⁷¹Br in the p3/2–f5/2–p1/2 shell model with a surface delta force

⁷¹Br is modelled as seven protons and eight neutrons outside an inert ⁵⁶Ni core, in the finite basis of the orbits 1p3/2, 0f5/2 and 1p1/2 at ε = 0, 0.8 and 1.1 MeV. They interact only through the surface delta force −4πA δ(Ω₁₂), with all radial integrals set to 1 and A = 0.4 MeV for pairs of isospin 0 and 0.25 MeV for isospin 1. Bound the ground-state energy E, the lowest of 44,133 levels.

Bounds are rounded outwards (lower ones down, upper ones up). Gaps come from the printed numbers, and each set of other percentages is rounded to sum to 100%, counting any unlisted rest.

Diagonal elements of the interaction V, in MeV:
p3/2–p3/2, J = 0…3: −0.50, −0.48, −0.10, −0.48
p3/2–f5/2, J = 1…4: −1.44, −0.57, −0.30, −0.57 (T = 0) and 0, −0.09, 0, −0.29 (T = 1)
p3/2–p1/2, J = 1, 2: −0.80, −0.48 (T = 0) and 0, −0.20 (T = 1)
f5/2–f5/2, J = 0…5: −0.75, −0.65, −0.17, −0.37, −0.07, −0.57
f5/2–p1/2, J = 2, 3: −0.32, −0.80 (T = 0) and −0.30, 0 (T = 1)
p1/2–p1/2, J = 0, 1: −0.25, −0.40
Between J = 0 pairs in p3/2, f5/2, p1/2, V ≈ [−0.50, −0.61, −0.35; −0.61, −0.75, −0.43; −0.35, −0.43, −0.25].

Average over all determinants of protons (p3/2)⁴ (f5/2)³, neutrons (p3/2)⁴ (f5/2)⁴. Pair counts times means of the unrounded V, isospin 0 then 1, are 10·(−0.480) + 18·(−0.167) for p3/2–p3/2, 14·(−0.600) + 42·(−0.125) for p3/2–f5/2 and 7·(−0.514) + 14·(−0.150) for f5/2–f5/2. With Σε = 5.6, this centroid, which E can't exceed, is about −21.55.

H is the sum over 105 pairs of V + (ε₁ + ε₂)/14, whose lowest eigenvalues, with their (J, T), are at least −2.318 (1, 0), −1.420 (0, 1), −1.313 (1, 0), −1.290 (2, 0) and −1.255 (3, 0). So E ≥ 105·(−2.318) ≥ −243.39. By Sasaki's bound one pair state holds at most (15 − 1)/2 = 7 pairs, so filling the multiplets gives E ≥ 21·(−2.318) + 21·(−1.420) + 21·(−1.313) + 35·(−1.290) + 7·(−1.255) ≥ −160.01.

Minimizing ⟨H⟩ over two-body density matrices that obey necessary conditions gives a lower bound. Coupled to good angular momentum, the matrix has 63 entries, with ⟨T²⟩ ≥ 3/4. D, Q and G require ⟨O†O⟩ ≥ 0 for O = aa, a†a† and a†a, and T1 and T2 require ⟨O†O + OO†⟩ ≥ 0 for a†a†a† and a†a†a, in blocks labelled by the rank and isospin of O. Where a row's optimum clearly violates a block not yet imposed, one is named.
conditions | blocks, largest size | E ≥ | gap | violated eigenvalue | time
D | 10, 5 | −177.32 | 2437% | G(1, 0): −8.3 | 40 ms
DQ | 20, 5 | −73.81 | 751% | G(2, 0): −2.8 | 50 ms
DG | 22, 8 | −33.04 | 87% | Q(2, 0): −0.20 | 80 ms
DQG | 32, 8 | −32.09 | 72% | T2(3/2, 1/2): −0.25 | 60 ms
+T1 | 45, 22 | −31.90 | 69% | T2(3/2, 1/2): −0.17 | 0.1 s
+T2 | 60, 66 | −29.59 | 31% | – | 0.8 s
From above, Hartree–Fock (0.3 s) gives −25.94 and diagonalization (44,133 states, 8 s) gives −27.69. So −29.59 ≤ E ≤ −27.69 MeV, with the lower bound from the +T2 row, whose own certificate isn't printed. Gaps to that upper bound are shares of 6.14 MeV, the trial state's gain below the centroid.

In the trial state, the DQG certificate's squares make up its gap of 4.40 MeV (G 89%, Q 11%). Of its 12 G blocks, these matter most. Listed, from unrounded values, are the lowest eigenvalue at the DQ optimum, the MeV lost if the block is dropped, its squares' value in the trial state, and the main transitions in its leading square.
block | eigenvalue | loss | value | transitions
(2, 1) | −0.64 | 3.1 | 0.81 | 30% p1/2→p3/2, 24% f5/2→p1/2, 21% f5/2→p3/2
(1, 0) | −2.58 | 3.1 | 0.39 | 42% p3/2→p3/2, 30% f5/2→f5/2, 16% f5/2→p3/2
(1, 1) | −0.72 | 1.6 | 0.77 | 31% f5/2→p3/2, 25% p3/2→f5/2, 25% f5/2→f5/2
(3, 0) | −2.55 | 0.53 | 0.53 | 39% p1/2→f5/2, 22% f5/2→p3/2, 19% p3/2→f5/2
(3, 1) | −0.69 | 0.46 | 0.81 | 39% p1/2→f5/2, 24% f5/2→f5/2, 20% f5/2→p1/2
(2, 0) | −2.78 | 0.32 | 0.29 | 52% p1/2→p3/2, 22% p3/2→p1/2, 12% p3/2→f5/2
(4, 1) | −0.59 | 0.052 | 0.24 | 48% f5/2→p3/2, 33% p3/2→f5/2, 19% f5/2→f5/2
(0, 1) | 0.02 | 0.011 | 0.03 | 60% f5/2→f5/2, 40% p3/2→p3/2

The orbits' occupations (uncertified), and the number of pairs in the fullest J = 0 isotriplet, with I the total spin:
optimum | p3/2 | f5/2 | p1/2 | pairs | ⟨I²⟩
DQ | 5.42 | 7.32 | 2.26 | 24.72 | −339.6
DQG | 5.32 | 7.62 | 2.05 | 2.05 | 0.2
+T1 | 5.39 | 7.65 | 1.96 | 2.06 | 0.1
+T2 | 6.37 | 6.97 | 1.66 | 2.44 | 0.6
Hartree–Fock | 6.18 | 6.77 | 2.05 | 1.97 | 26.0
diagonalization | 6.18 | 7.06 | 1.77 | 2.33 | 8.8

With ⟨H⟩ ≤ −27.69 added, the last rung proves that the lowest state has, on average, 3.99 to 7.77 nucleons in p3/2, 4.74 to 9.41 in f5/2 and 0.24 to 3.57 in p1/2. So p3/2 holds at least 0.23 fewer than the 8 of simple filling.